Entropy of the six-colouring problem on the edge-decorated triangular lattice

The infinite edge-decorated triangular lattice has sites A, B, C and D in each cell (x,y). The bonds are A–B, A–B(−1,0), B–C, B–C(1,−1), B–D, B–D(0,−1) and their translates, where a bare letter means cell 0. Each site has one of the colours a, b, c, d, e, f, and δᵢⱼ is 1 for equal colours and 0 otherwise. The Boltzmann weight has a factor (1 − δᵢⱼ) for each bond. Z sums these weights on a box of N sites with free boundaries. Bound p = lim (ln Z)/N, the entropy per site.

Bounds are rounded outwards (lower ones down, upper ones up), and the gaps between them come from the printed numbers.

Give the states a, b, c, d, e, f independent probabilities (1/4, 1/4, 0, 1/4, 0, 1/4) on A, C and D; (0, 0, 1/2, 0, 1/2, 0) on B, which breaks no exclusion. No state has an entropy above p, so p ≥ 1.2130.

Order the sites by y, then x, then letter, and write the weight as a product of one factor W per site, which depends on that site and on a few earlier ones, its shield. Summing over the last site turns its W into a number R(shield), and so on backwards, so each site multiplies Z by between min R and max R. Moving a positive factor from some sites in one W to their translates in another leaves p unchanged, and can make R more even. Each site is numbered 0, and its shield 1, 2, … is the first k of its list, but always includes those before the semicolon, with which it interacts.
A: B(−1,0); C(1,−1), D(0,−1), D(−1,0), C(2,−1), D(1,−1), C(3,−1)
B: A, C(1,−1), D(0,−1); D(−1,0), C(2,−1), D(1,−1), C(3,−1)
C: B; D(−1,0), C(−1,0), D(−2,0), C(2,−1), D(1,−1), C(−2,0)
D: B; C, D(−1,0), C(2,−1), D(1,−1), C(3,−1), D(2,−1)
Shield states are listed up to permuting the colours. States that break an exclusion within the shield cannot occur, and are left out.

With nothing moved, only the sites that interact with site 0 matter.
A: W = (1 − δ₀₁), and R = 5 always.
B: W = (1 − δ₀₁)(1 − δ₀₂)(1 − δ₀₃), so R(aaa) = 5, R(aab) = R(aba) = R(abb) = 4, R(abc) = 3.
C: W = (1 − δ₀₁), and R = 5 always.
D: W = (1 − δ₀₁), and R = 5 always.
Hence 5 × 3 × 5 × 5 ≤ e^(4p) ≤ 5 × 5 × 5 × 5, and 1.481 ≤ p ≤ 1.610.

At k = 2, move factors from 1,2 of B to 0,2 of A.
A: W = (1 − δ₀₁) · (4/3)^δ₀₂, so R(aa) = 5, R(ab) = 4/3 + 4 = 16/3.
B: W = (1 − δ₀₁)(1 − δ₀₂)(1 − δ₀₃) · (3/4)^δ₁₂, so R(aaa) = 5×3/4 = 15/4, R(aab) = R(abc) = 4×3/4 = 3, R(aba) = R(abb) = 4.
C: W = (1 − δ₀₁), and R = 5 always.
D: With the exclusion already obeyed on 1–2, W = (1 − δ₀₁), and R = 5 always.
Hence 5 × 3 × 5 × 5 ≤ e^(4p) ≤ 16/3 × 4 × 5 × 5, and 1.481 ≤ p ≤ 1.570.

At k = 3, move factors from 1,2 of B to 0,2 of A; 1,3 of B to 0,3 of A and 2,3 of B to 0,2 of C.
A: W = (1 − δ₀₁) · (13/11)^(δ₀₂ + δ₀₃), so R(aaa) = 5, R(aab) = R(aba) = 13/11 + 4 = 57/11, R(abb) = 169/121 + 4 = 653/121, R(abc) = 2×13/11 + 3 = 59/11.
B: W = (1 − δ₀₁)(1 − δ₀₂)(1 − δ₀₃) · (11/13)^(δ₁₂ + δ₁₃ + δ₂₃), so R(aaa) = 5×0.6058 = 3.029, R(aab) = R(aba) = R(abb) = 4×0.8462 ≈ 3.385, R(abc) = 3 = 3.000.
C: W = (1 − δ₀₁) · (13/11)^δ₀₂, so R(aaa) = R(aab) = 5, R(aba) = R(abb) = R(abc) = 13/11 + 4 = 57/11.
D: With the exclusion already obeyed on 1–2, W = (1 − δ₀₁), and R = 5 always.
Hence, rounding outwards, 5 × 3.000 × 5 × 5 ≤ e^(4p) ≤ 653/121 × 3.385 × 57/11 × 5, and 1.481 ≤ p ≤ 1.540.

Next, arbitrary moved factors are optimized for each side separately, the lower one by a local search. The upper bound is then the Markov entropy decomposition, which replaces the entropy per site by that of a site given its shield. Gaps are relative to Δ ≈ 1.52, the midpoint of the best bounds.
k | shield states | p ≥ | p ≤ | gap/Δ | time
1 | 8 | 1.481 | 1.610 | 8.5% | 0.1 s
2 | 10 | 1.482 | 1.566 | 5.5% | 0.2 s
3 | 18 | 1.498 | 1.525 | 1.8% | 0.2 s
4 | 50 | 1.507 | 1.525 | 1.2% | 0.3 s
5 | 178 | 1.507 | 1.522 | 0.99% | 1 s
6 | 708 | 1.5175 | 1.5190 | 0.099% | 20 s
7 | 3,098 | 1.5176 | 1.5189 | 0.086% | 4 s

The Bethe approximation, 1.5183, is not excluded by the bounds. At k = 5, the upper bound is 1.610 with nothing moved, no better with one-site factors, 1.528 with pairs and 1.522 with triples, as with all factors.